Low levels of the attractive Hellmann potential in two dimensions, bounded by tangent power laws

In the continuum in two dimensions, H = −½∇² + V(r) in atomic units, with V(r) = −(1 + 0.5e^(−0.2r))/r. A level (n,ℓ) has n radial nodes and angular momentum ℓ. Bound (0,0), (0,1), (0,2), (1,1), (0,3), (2,0), (1,2), (0,4) and (3,0), with errors relative to each level's binding energy.

Bounds are rounded outwards (lower ones down, upper ones up). Errors and gaps come from the printed numbers.

Here V′ = 1/r² + 0.1(5 + r)e^(−0.2r)/r² is positive, and V″ = −2/r³ − 0.02(50 + 10r + r²)e^(−0.2r)/r³. If V is a convex function of h(r), each tangent c + a h lies below V and bounds every level from below, by min–max. Concavity gives upper bounds. Any contact radius t is valid. The tables round the best t, and give the tangent's a and c, the level in the potential a h, and the bound that results. Errors are measured from the middle of the node count's intervals, in the last table.

For h = −1/r, rV″ + 2V′ = −0.02e^(−0.2r) is negative, so V is concave in h. Then a = 1 + 0.1(5 + t)e^(−0.2t) and c = 0.1e^(−0.2t). The Coulomb levels give E ≤ c − 0.5a²/N², with N = n + ℓ + 0.5. This is best where t³V′ = t + 0.1t(5 + t)e^(−0.2t) equals N².
level | N | t | a | c | level of a h | upper | error
(0,0) | 0.5 | 0.167 | 1.499727 | 0.09672 | −4.49836 | −4.4016 | 0.037%
(0,1) | 1.5 | 1.52 | 1.48109 | 0.07379 | −0.48747 | −0.4136 | 0.87%
(0,2) | 2.5 | 4.5 | 1.38624 | 0.04066 | −0.15373 | −0.1130 | 3.1%
(1,1) | 2.5 | 4.5 | 1.38624 | 0.04066 | −0.15373 | −0.1130 | 6.7%
(0,3) | 3.5 | 10.2 | 1.1976 | 0.01300 | −0.05854 | −0.0455 | 4.1%
(2,0) | 2.5 | 4.5 | 1.38624 | 0.04066 | −0.15373 | −0.1130 | 7.9%
(1,2) | 3.5 | 10.2 | 1.1976 | 0.01300 | −0.05854 | −0.0455 | 11%
(0,4) | 4.5 | 19.3 | 1.0512 | 0.002107 | −0.027284 | −0.02517 | 2.1%
(3,0) | 3.5 | 10.2 | 1.1976 | 0.01300 | −0.05854 | −0.0455 | 16%

For h = −1/r^(3/2), rV″ + 5V′/2 = 0.5/r² − 0.01(5 + 2r)(r − 5)e^(−0.2r)/r² is positive, so V is convex in h. Then a = 2√t/3 + √t (5 + t)e^(−0.2t)/15 and c = (2t − 5)e^(−0.2t)/(30t) − 1/(3t). By scaling, E ≥ c + 0.5ε(2a)⁴, where ε is a node-count bound for −∇² − 1/r^(3/2).
level | ε | t | a | c | level of a h | lower | error
(0,0) | −88.35 | 0.071 | 0.26645 | −6.943 | −3.563 | −10.51 | 139%
(0,1) | −0.017801 | 1.22 | 1.0952 | −0.3280 | −0.2049 | −0.533 | 28%
(0,2) | −0.00062845 | 3.9 | 1.854 | −0.0745 | −0.0594 | −0.134 | 15%
(1,1) | −0.0017443 | 2.7 | 1.587 | −0.1206 | −0.0885 | −0.210 | 73%
(0,3) | −0.000074616 | 9.1 | 2.4705 | −0.02880 | −0.02224 | −0.0511 | 7.7%
(2,0) | −0.0097427 | 1.49 | 1.2058 | −0.2573 | −0.1648 | −0.423 | 245%
(1,2) | −0.00014243 | 7 | 2.2858 | −0.03705 | −0.03111 | −0.0682 | 34%
(0,4) | −0.000015549 | 17.8 | 2.995 | −0.01710 | −0.01001 | −0.0272 | 5.8%
(3,0) | −0.0013079 | 3 | 1.662 | −0.1050 | −0.0798 | −0.185 | 243%

From below, V ≥ −1.5/r gives E ≥ −1.125/N²: −4.500 for (0,0), −0.500 for (0,1), −0.180 for (0,2), −0.180 for (1,1), −0.0919 for (0,3), −0.180 for (2,0), −0.0919 for (1,2), −0.0556 for (0,4) and −0.0919 for (3,0).

A validated node count gives the true levels. They are shown with the gap between the best bounds above, the uncertified mean radius, and the local power 1 + rV″/V′ there:
level | E between | envelope gap | ⟨r⟩ | power
(0,0) | −4.40323 and −4.40322 | 2.2% | 0.334 | −1.00
(0,1) | −0.41724 and −0.41723 | 21% | 2.04 | −1.04
(0,2) | −0.11656 and −0.11655 | 18% | 5.47 | −1.15
(1,1) | −0.12112 and −0.12111 | 55% | 6.48 | −1.17
(0,3) | −0.04745 and −0.04744 | 12% | 11.7 | −1.23
(2,0) | −0.12264 and −0.12263 | 55% | 6.80 | −1.18
(1,2) | −0.05092 and −0.05091 | 45% | 13.3 | −1.22
(0,4) | −0.025718 and −0.025717 | 7.9% | 21.0 | −1.13
(3,0) | −0.05390 and −0.05389 | 86% | 14.3 | −1.21

Of the eight steps between these levels in order of energy, the envelopes prove (0,0) < (0,1), (0,1) < (2,0), (0,2) < (3,0) and (0,3) < (0,4).